BH₂⁶⁺ as an equilateral triangle: a lower bound from the local energy of a combination of Slater functions

An electron moves around these fixed nuclei, with positions (x, y, z) in bohr:
  1: charge 5 at (0.01, 0, 0)
  2: charge 1 at (−0.596, 0.35, 0)
  3: charge 1 at (−0.596, −0.35, 0)
E is the ground-state energy. In atomic units, without the constant repulsion between the nuclei, H = −∇²/2 + V, where V is the sum over the nuclei of −(charge)/(distance from the nucleus). Write Δ for ∇².
A variational calculation with many Gaussians gives E ≈ −15.393 (computed). The task is to prove a lower bound without a basis set.

Terms that are alike share a coefficient, and are written as sums:
  Σ is over all the nuclei
  Σ_A is over nucleus 1
  Σ_B is over nuclei 2 and 3
  Σ_K is over the pairs (1, 2) and (1, 3), 0.70 apart
  Σ_L is over the pair (2, 3), 0.70 apart
  Σ_T is over the triple (1, 2, 3)
Inside a sum, a, b and d are the electron's distances from the first, second and third nucleus. So |∇a| = 1 and Δa = 2/a, and c = ∇a·∇b is the cosine of the angle between the directions to the two nuclei. Also r² = x² + y² + z².

For a positive function P, which may have cusps but no kink across a surface, the local energy of φ = P is
  W = Hφ/φ = V − ΔP/(2P).
For any state ψ, integration by parts gives ⟨ψ|H − W|ψ⟩ = ∫|∇ψ − ψ∇φ/φ|²/2 ≥ 0, so E ≥ inf W (Barta's inequality). If P is a linear combination of fixed functions, W ≥ a given bound is one linear constraint on the coefficients for each point, so the best bound comes from linear programs, and needs no integrals. Only a few constraints are active. Adding a multiple of f to P changes W at the rate ((V − W)f − Δf/2)/P. The sum of these rates, weighted by the active constraints' Lagrange multipliers, is the rate at which the best bound starts to change, so it gives the coefficient's sign. The exception is an f that outgrows P far away, as a negative coefficient would then make P negative. Limits are for ε → 0⁺. Where W diverges, the constraint is that its leading coefficient is not negative, and the rates are those of that coefficient. The rates use the printed coefficients. Multipliers and optimized values are only computed. The multipliers add up to 1, apart from those where W diverges, and negligible ones are left out. “Proved” means that P > 0 and W ≥ the bound were verified for all configurations by interval arithmetic on boxes, with 1/r as a coordinate far away, and with each pole bounded through its coefficient. Proved bounds are rounded down, and the gaps and their percentages come from the bounds and E as printed.

Far away, W tends to −k²/2 if P falls off as exp(−kr), so the bound can only approach E if k ≤ √(−2E) ≈ 5.55. Start with equal orbitals on all the nuclei, P = Σ(exp(−4.8a)). At a nucleus, W has a pole with coefficient 4.8/P minus the charge. For one nucleus of each kind:
  nucleus 1: P ≈ 1.070, coefficient −0.514
  nucleus 2: P ≈ 1.070, coefficient 3.486
A negative pole leaves W unbounded below, so this gives no bound.

Each new term comes from a scan of simple ones, with exponents and constants sized from the variational calculation. Every candidate in turn is added, with all the coefficients roughly optimized, and is set aside if that fails or makes them very large. One of the rest is picked by how close its bound comes to the computed E, with a penalty for a long formula. The other candidates shown are sampled afterwards, favouring those that gain, but leaving out any that beat it or nearly tie. Pairs of the candidates shown are tried too, though some may be skipped. A pair is kept only if it looks clearly better than those tried that include the term picked and have no tiny coefficient. The search also tries dropping a term that it added earlier. These tries are reported only when they are adopted.

Round 1. About 80 candidates are tried for a term βf, including these:
  f = Σ_K(exp(−4.8a − 2.4b)), Δf = Σ_K((−9.6/a − 4.8/b + 5.76(5 + 4c)) exp(−4.8a − 2.4b)).
  f = Σ_A(exp(−4.8a)), Δf = Σ_A((23.04 − 9.6/a) exp(−4.8a)).
  f = exp(−4.8√(0.2 + r²)), Δf = (23.04r²/(0.2 + r²) + 4.8r²/((0.2 + r²)√(0.2 + r²)) − 14.4/√(0.2 + r²)) exp(−4.8√(0.2 + r²)).
  f = Σ_A(exp(−6a)), Δf = Σ_A((36 − 12/a) exp(−6a)).
With all the coefficients optimized again:
  f | best β | bound
  Σ_K(exp(−4.8a − 2.4b)) | no bound
  Σ_A(exp(−4.8a)) | no bound
  exp(−4.8√(0.2 + r²)) | −0.94 | −21.4
  Σ_A(exp(−6a)) | 3.0 | −19.1
Keep Σ_A(exp(−6a)), so that P = Σ(exp(−4.8a)) + β Σ_A(exp(−6a)).
With β = 3, E ≥ −19.1 is proved, which leaves a gap of 3.7 to the computed E.
At the optimum, the active constraint is:
  (1) (−0.3, 0, 0), 0.31 from nucleus 1: multiplier 1

Round 2. About 80 candidates are tried for a term γf, including these:
  f = Σ_A(exp(−4.8a)).
  f = x exp(−4.8√(0.2 + r²))/(0.2 + r²), Δf = (−24x/((0.2 + r²)√(0.2 + r²)) − 10x/(0.2 + r²)² + 23.04r²x/(0.2 + r²)² + 24r²x/((0.2 + r²)²√(0.2 + r²)) + 8r²x/(0.2 + r²)³) exp(−4.8√(0.2 + r²)).
  f = Σ_K(exp(−3.84a − 0.96b)), Δf = Σ_K((−7.68/a − 1.92/b + 0.9216(17 + 8c)) exp(−3.84a − 0.96b)).
  f = Σ_B(a² exp(−15a)), Δf = Σ_B((6 − 90a + 225a²) exp(−15a)).
  f = Σ_K((a − b) exp(−4.8a)), Δf = Σ_K((2/a − 2/b − 19.2 + 9.6b/a + 23.04a − 23.04b + 9.6c) exp(−4.8a)).
With all the coefficients optimized again:
  f | rate at (1) | best γ | bound
  Σ_A(exp(−4.8a)) | 0.63 | 12 | −17.3
  x exp(−4.8√(0.2 + r²))/(0.2 + r²) | −2.0 | −0.54 | −17.8
  Σ_K(exp(−3.84a − 0.96b)) | 3.3 | 1.6 | −16.3
  Σ_B(a² exp(−15a)) | −0.014 | −63 | −18.2
  Σ_K((a − b) exp(−4.8a)) | 3.2 | 0.42 | −17.4
Keep Σ_K(exp(−3.84a − 0.96b)), so that P = Σ(exp(−4.8a)) + β Σ_A(exp(−6a)) + γ Σ_K(exp(−3.84a − 0.96b)).
With γ = 1.6 and β = 4, E ≥ −16.3 is proved, which leaves a gap of 0.91.
At the optimum, the active constraints are:
  (1) (0.25, 0, 0), 0.24 from nucleus 1: multiplier 0.86
  (2) (−0.26, 0, 0), 0.27 from nucleus 1: multiplier 0.14

Round 3. About 80 candidates are tried for a term δf, including these:
  f = Σ_B(exp(−6a)), Δf = Σ_B((36 − 12/a) exp(−6a)).
  f = Σ_L((a + b)² exp(−2.4a − 2.4b)), Δf = Σ_L((4(a + b)/a − 4.8(a + b)²/a + 4(a + b)/b − 4.8(a + b)²/b + 4(1 + c) − 19.2(1 + c)(a + b) + 11.52(1 + c)(a + b)²) exp(−2.4a − 2.4b)). It outgrows P far away, so δ ≥ 0.
  f = exp(−4.8√(0.05 + r²)), Δf = (23.04r²/(0.05 + r²) + 4.8r²/((0.05 + r²)√(0.05 + r²)) − 14.4/√(0.05 + r²)) exp(−4.8√(0.05 + r²)).
  f = x exp(−4.8√(0.2 + r²))/(0.2 + r²).
  f = Σ_L(b exp(−4.8a) + a exp(−4.8b)), Δf = Σ_L((2/b − 9.6b/a + 23.04b − 9.6c) exp(−4.8a) + (2/a − 9.6a/b + 23.04a − 9.6c) exp(−4.8b)). It outgrows P far away, so δ ≥ 0.
  f = Σ_L((a − b) exp(−4.8a) + (b − a) exp(−4.8b)), Δf = Σ_L((2/a − 2/b − 19.2 + 9.6b/a + 23.04a − 23.04b + 9.6c) exp(−4.8a) + (−2/a + 2/b − 19.2 + 9.6a/b − 23.04a + 23.04b + 9.6c) exp(−4.8b)).
  f = Σ_L(exp(−2.4a − 4.8b) + exp(−4.8a − 2.4b)), Δf = Σ_L((−4.8/a − 9.6/b + 5.76(5 + 4c)) exp(−2.4a − 4.8b) + (−9.6/a − 4.8/b + 5.76(5 + 4c)) exp(−4.8a − 2.4b)).
With all the coefficients optimized again:
  f | rates at (1), (2) | weighted sum | best δ | bound
  Σ_B(exp(−6a)) | −0.082, −0.66 | −0.16 | −0.73 | −16.13
  Σ_L((a + b)² exp(−2.4a − 2.4b)) | −0.13, −0.14 | −0.13 | no gain (meaning under about 1% of what is left to gain)
  exp(−4.8√(0.05 + r²)) | 0.48, 0.39 | 0.47 | 6.5 | −15.75
  x exp(−4.8√(0.2 + r²))/(0.2 + r²) | 1.1, −0.95 | 0.81 | 23 | −15.92
  Σ_L(b exp(−4.8a) + a exp(−4.8b)) | −0.13, −0.61 | −0.20 | no gain
  Σ_L((a − b) exp(−4.8a) + (b − a) exp(−4.8b)) | 0.019, 0.49 | 0.085 | 1.0 | −16.22
  Σ_L(exp(−2.4a − 4.8b) + exp(−4.8a − 2.4b)) | −0.032, −0.17 | −0.051 | −0.48 | −16.27
Keep exp(−4.8√(0.05 + r²)), so that P = Σ(exp(−4.8a)) + β Σ_A(exp(−6a)) + γ Σ_K(exp(−3.84a − 0.96b)) + δ exp(−4.8√(0.05 + r²)).
With δ = 7, γ = 8 and β = 24.5, E ≥ −15.76 is proved, which leaves a gap of 0.37.
At the optimum, the active constraints are:
  (1) (0.29, 0, 0), 0.28 from nucleus 1: multiplier 0.46
  (2) (−0.46, 0, 0), 0.38 from nuclei 2 and 3: multiplier 0.33
  (3) (0.1, 0, 0), 0.090 from nucleus 1: multiplier 0.21

Round 4. So far k = 4.8. Try other values in P = Σ(exp(−ka)) + β Σ_A(exp(−6a)) + γ Σ_K(exp(−0.8ka − 0.2kb)) + δ exp(−k√(0.05 + r²)), optimizing the coefficients for each:
  k = 3.9: −16.14
  k = 4.4: set aside (meaning that the optimization failed, or made a coefficient far larger)
  k = 4.8: −15.75
  k = 5.2: −16.05
  k = 5.5: −16.58
So k stays at 4.8.

Round 5. About 80 candidates are tried for a term ηf, including these:
  f = Σ_K(exp(−3a − 3b)), Δf = Σ_K((−6/a − 6/b + 18 + 18c) exp(−3a − 3b)).
  f = Σ_K((a − b) exp(−4.8a)).
  f = Σ_A(a³ exp(−4.8a)), Δf = Σ_A((12a − 38.4a² + 23.04a³) exp(−4.8a)). It outgrows P far away, so η ≥ 0.
  f = x² exp(−6√(0.2 + r²)), Δf = (2 + 36r²x²/(0.2 + r²) + 6r²x²/((0.2 + r²)√(0.2 + r²)) − 42x²/√(0.2 + r²)) exp(−6√(0.2 + r²)).
  f = Σ_L(ab exp(−3a − 3b)), Δf = Σ_L((2a/b + 2b/a − 6a(2 + c) − 6b(2 + c) + 2c + 18ab(1 + c)) exp(−3a − 3b)).
  f = Σ_K(ab exp(−7.5a − 7.5b)), Δf = Σ_K((2a/b + 2b/a − 15a(2 + c) − 15b(2 + c) + 2c + 112.5ab(1 + c)) exp(−7.5a − 7.5b)).
  f = Σ_K(exp(−4.8a)/(1 + b)), Δf = Σ_K((−9.6/(a(1 + b)) + 23.04/(1 + b) − 2/(b(1 + b)²) + 9.6c/(1 + b)² + 2/(1 + b)³) exp(−4.8a)).
With all the coefficients optimized again:
  f | rates at (1), (2), (3) | weighted sum | best η | bound
  Σ_K(exp(−3a − 3b)) | −0.046, 0.31, −0.15 | 0.050 | 5.2 | −15.67
  Σ_K((a − b) exp(−4.8a)) | −0.20, 0.34, −0.52 | −0.089 | −6.3 | −15.59
  Σ_A(a³ exp(−4.8a)) | −0.016, 0.0049, −0.012 | −0.0083 | no gain
  x² exp(−6√(0.2 + r²)) | 0.0068, 0.017, −0.0028 | 0.0082 | 23 | −15.66
  Σ_L(ab exp(−3a − 3b)) | −0.0020, 0.030, −0.010 | 0.0069 | 27 | −15.68
  Σ_K(ab exp(−7.5a − 7.5b)) | −0.00018, 0.0019, −0.00016 | 0.00051 | 99 | −15.71
  Σ_K(exp(−4.8a)/(1 + b)) | −0.019, 0.040, −0.083 | −0.013 | −17 | −15.65
Keep Σ_K((a − b) exp(−4.8a)), so that P = Σ(exp(−4.8a)) + β Σ_A(exp(−6a)) + γ Σ_K(exp(−3.84a − 0.96b)) + δ exp(−4.8√(0.05 + r²)) + η Σ_K((a − b) exp(−4.8a)).
With η = −6, δ = 10, γ = 26 and β = 44.4, E ≥ −15.591 is proved, which leaves a gap of 0.20.
At the optimum, the active constraint is:
  (1) (0.05, 0, 0.15), 0.16 from nucleus 1: multiplier 1

Round 6. About 80 candidates are tried for a term ζf, including these:
  f = Σ_L(b² exp(−4.8a) + a² exp(−4.8b)), Δf = Σ_L((6 − 9.6b²/a + 23.04b² − 19.2bc) exp(−4.8a) + (6 − 9.6a²/b + 23.04a² − 19.2ac) exp(−4.8b)). It outgrows P far away, so ζ ≥ 0.
  f = y² exp(−4.8√(0.2 + r²))/(0.2 + r²), Δf = (2/(0.2 + r²) − 33.6y²/((0.2 + r²)√(0.2 + r²)) − 14y²/(0.2 + r²)² + 23.04r²y²/(0.2 + r²)² + 24r²y²/((0.2 + r²)²√(0.2 + r²)) + 8r²y²/(0.2 + r²)³) exp(−4.8√(0.2 + r²)).
  f = Σ_A(a³ exp(−4.8a)). It outgrows P far away, so ζ ≥ 0.
  f = Σ_L(exp(−2.4a − 2.4b)), Δf = Σ_L((−4.8/a − 4.8/b + 11.52(1 + c)) exp(−2.4a − 2.4b)).
  f = Σ_T(exp(−1.6a − 1.6b − 1.6d)).
  f = Σ_B(a² exp(−6a)), Δf = Σ_B((6 − 36a + 36a²) exp(−6a)).
The rates are left out, because not all their weighted sums are reliable.
With all the coefficients optimized again:
  f | best ζ | bound
  Σ_L(b² exp(−4.8a) + a² exp(−4.8b)) | no gain
  y² exp(−4.8√(0.2 + r²))/(0.2 + r²) | −2.2 | −15.569
  Σ_A(a³ exp(−4.8a)) | no gain
  Σ_L(exp(−2.4a − 2.4b)) | 3.4 | −15.541
  Σ_T(exp(−1.6a − 1.6b − 1.6d)) | 5.3 | −15.530
  Σ_B(a² exp(−6a)) | 4.0 | −15.576
Keep Σ_T(exp(−1.6a − 1.6b − 1.6d)), so that P = Σ(exp(−4.8a)) + β Σ_A(exp(−6a)) + γ Σ_K(exp(−3.84a − 0.96b)) + δ exp(−4.8√(0.05 + r²)) + η Σ_K((a − b) exp(−4.8a)) + ζ Σ_T(exp(−1.6a − 1.6b − 1.6d)).
With ζ = 5, η = −6, δ = 22, γ = 30 and β = 72.5, E ≥ −15.532 is proved, which leaves a gap of 0.14.

In all, P = Σ(exp(−4.8a)) + 72.5 Σ_A(exp(−6a)) + 30 Σ_K(exp(−3.84a − 0.96b)) + 22 exp(−4.8√(0.05 + r²)) − 6 Σ_K((a − b) exp(−4.8a)) + 5 Σ_T(exp(−1.6a − 1.6b − 1.6d))
gives E ≥ −15.532. The gap is 0.90% of the binding energy, −E.